A one-dimensional cluster A₂BC with contact forces

The real line holds two bosons A of mass 3, one particle B of mass 1 and one particle C of mass 5. H = Σpᵢ²/2mᵢ + Σgᵢⱼδ(xᵢ − xⱼ) over six pairs (ħ = 1), where g(AA) = −1, g(AB) = −2, g(AC) = −1 and g(BC) = −1. Is A₂BC stable, and where is the bottom E of its spectrum?

Decimal bounds, including those on the margin of stability, are rounded outwards (lower ones down, upper ones up). Percentages come from the printed bounds.

A pair of reduced mass μ has the cusp exp(−κ|x|), with κ = −μg: κ(AA) = 1 × 3/2 = 3/2, κ(AB) = 2 × 3/4 = 3/2, κ(AC) = 1 × 15/8 = 15/8 and κ(BC) = 1 × 5/6 = 5/6. So A₂ is bound at −½ × 3/2 × 1 = −3/4, AB is bound at −½ × 3/2 × 2 = −3/2, AC is bound at −½ × 15/8 × 1 = −15/16 and BC is bound at −½ × 5/6 × 1 = −5/12.

Hall–Post: the internal kinetic energy is the sum of the pairs' relative ones with weights (mᵢ + mⱼ)/12, and each weight divides that pair's energy. That gives E ≥ −(3/4)/(1/2) − 2 × (3/2)/(1/3) − 2 × (15/16)/(2/3) − (5/12)/(1/2) = −679/48 ≥ −14.1459.

Barta: E is at least the least Hψ/ψ of any positive ψ. The product ψ of the six cusps cancels every δ, and decays in each gap at the rate a = Σκ of the pairs spanning it. With vᵢ = −∂ᵢ ln ψ/mᵢ, the six orderings up to reflection have
ordering | a | v | Hψ/ψ = −Σ½mv² | probability
AABC | 39/8, 27/4, 55/12 | −13/8, −5/8, 13/6, 11/12 | −507/128 − 75/128 − 169/72 − 605/288 = −1727/192 | 0.1350
AACB | 39/8, 27/4, 23/6 | −13/8, −5/8, 7/12, 23/6 | −507/128 − 75/128 − 245/288 − 529/72 = −2447/192 | 0.1614
ABAC | 39/8, 137/24, 55/12 | −13/8, −5/6, 3/8, 11/12 | −507/128 − 25/72 − 27/128 − 605/288 = −1271/192 | 0.1596
ABCA | 39/8, 137/24, 39/8 | −13/8, −5/6, 1/6, 13/8 | −507/128 − 25/72 − 5/72 − 507/128 = −1601/192 | 0.1501
ACAB | 39/8, 137/24, 23/6 | −13/8, −1/6, 5/8, 23/6 | −507/128 − 5/72 − 75/128 − 529/72 = −2297/192 | 0.1909
BAAC | 23/6, 137/24, 55/12 | −23/6, −5/8, 3/8, 11/12 | −529/72 − 75/128 − 27/128 − 605/288 = −1967/192 | 0.2030
The least value, in AACB, proves E ≥ −2447/192 ≥ −12.7448. The probabilities go as 1/Πa, and averaging with their unrounded values gives E ≤ −9.9428.

The v need not be a gradient. Squaring ∂ᵢ + mᵢvᵢ proves E ≥ −max Σ½mv² whenever the separation speeds of two neighbours, before and after their exchange, add up to at least −2g: 2 for AA, 4 for AB, 2 for AC and 2 for BC. The optimum rounds to this, with v reversed and negated in mirror images.
ordering | v | Σ½mv²
AABC | −1.74, −0.74, 1.79, 1.12 | 10.10085
AACB | −1.53, −0.53, 0.59, 3.26 | 10.11675
ABAC | −2.03, −0.98, 0.49, 1.12 | 10.1577
ABCA | −1.92, −0.71, 0.29, 1.66 | 10.1253
ACAB | −1.49, −0.21, 0.67, 3.46 | 10.09955
BAAC | −3.67, −0.72, 0.28, 1 | 10.12965
In ACAB, for instance, AC has 1.28 + 0.72 = 2 with CAAB, CA has 0.88 + 1.12 = 2 with AACB and AB has 2.79 + 1.21 = 4 with ACBA. Hence E ≥ −10.1577.

For an upper bound, let the rate in a gap depend freely on the two groups that it separates: a = 5.1 for A–ABC, 3.6 for B–A₂C, 5 for C–A₂B, 6.8 for A₂–BC and 5.9 for AB–AC.
ordering | probability | v | Σ½mv² | contacts Σga
AABC | 0.1265 | −1.7, −17/30, 1.8, 1 | 8.937 | −5.1 − 13.6 − 5 = −23.7
AACB | 0.1757 | −1.7, −17/30, 0.64, 3.6 | 12.32 | −5.1 − 6.8 − 3.6 = −15.5
ABAC | 0.1458 | −1.7, −0.8, 0.3, 1 | 7.290 | −10.2 − 11.8 − 5 = −27
ABCA | 0.1429 | −1.7, −0.8, 0.16, 1.7 | 9.054 | −10.2 − 5.9 − 5.1 = −21.2
ACAB | 0.2025 | −1.7, −0.16, 23/30, 3.6 | 11.76 | −5.1 − 5.9 − 7.2 = −18.2
BAAC | 0.2066 | −3.6, −23/30, 0.3, 1 | 9.997 | −7.2 − 5.9 − 5 = −18.1
The unrounded entries give E ≤ −10.0138, and sums of 3, 8 and 24 such functions, with identical particles told apart and then symmetrized, give −10.0288, −10.0461 and −10.0509 (0.83 s).

Against E ≤ −10.0509, relative gaps are 41% for Hall–Post, 27% for Barta and 0.69% for the unrounded v, whose bound is −10.1198 (10 ms). Uncertified, the optimum's multipliers (and the trial state) give probability 0.225 (0.212) to ACAB, 0.202 (0.200) to BAAC and 0.200 (0.187) to AACB, the trial state's three likeliest orderings, while ⟨δ⟩ is 2.70 (2.73) for AA, 2.38 (2.33) for AB, 2.92 (2.96) for AC and 2.18 (2.13) for BC.

The same bound on the fragments gives thresholds of at least −5.1208 for C + A₂B, at least −3.7575 for A + ABC, at least −3.4995 for B + A₂C, −39/16 for AB + AC and −7/6 for A₂ + BC. So A₂BC is stable, by at least 4.9301, or about 49% of |E|.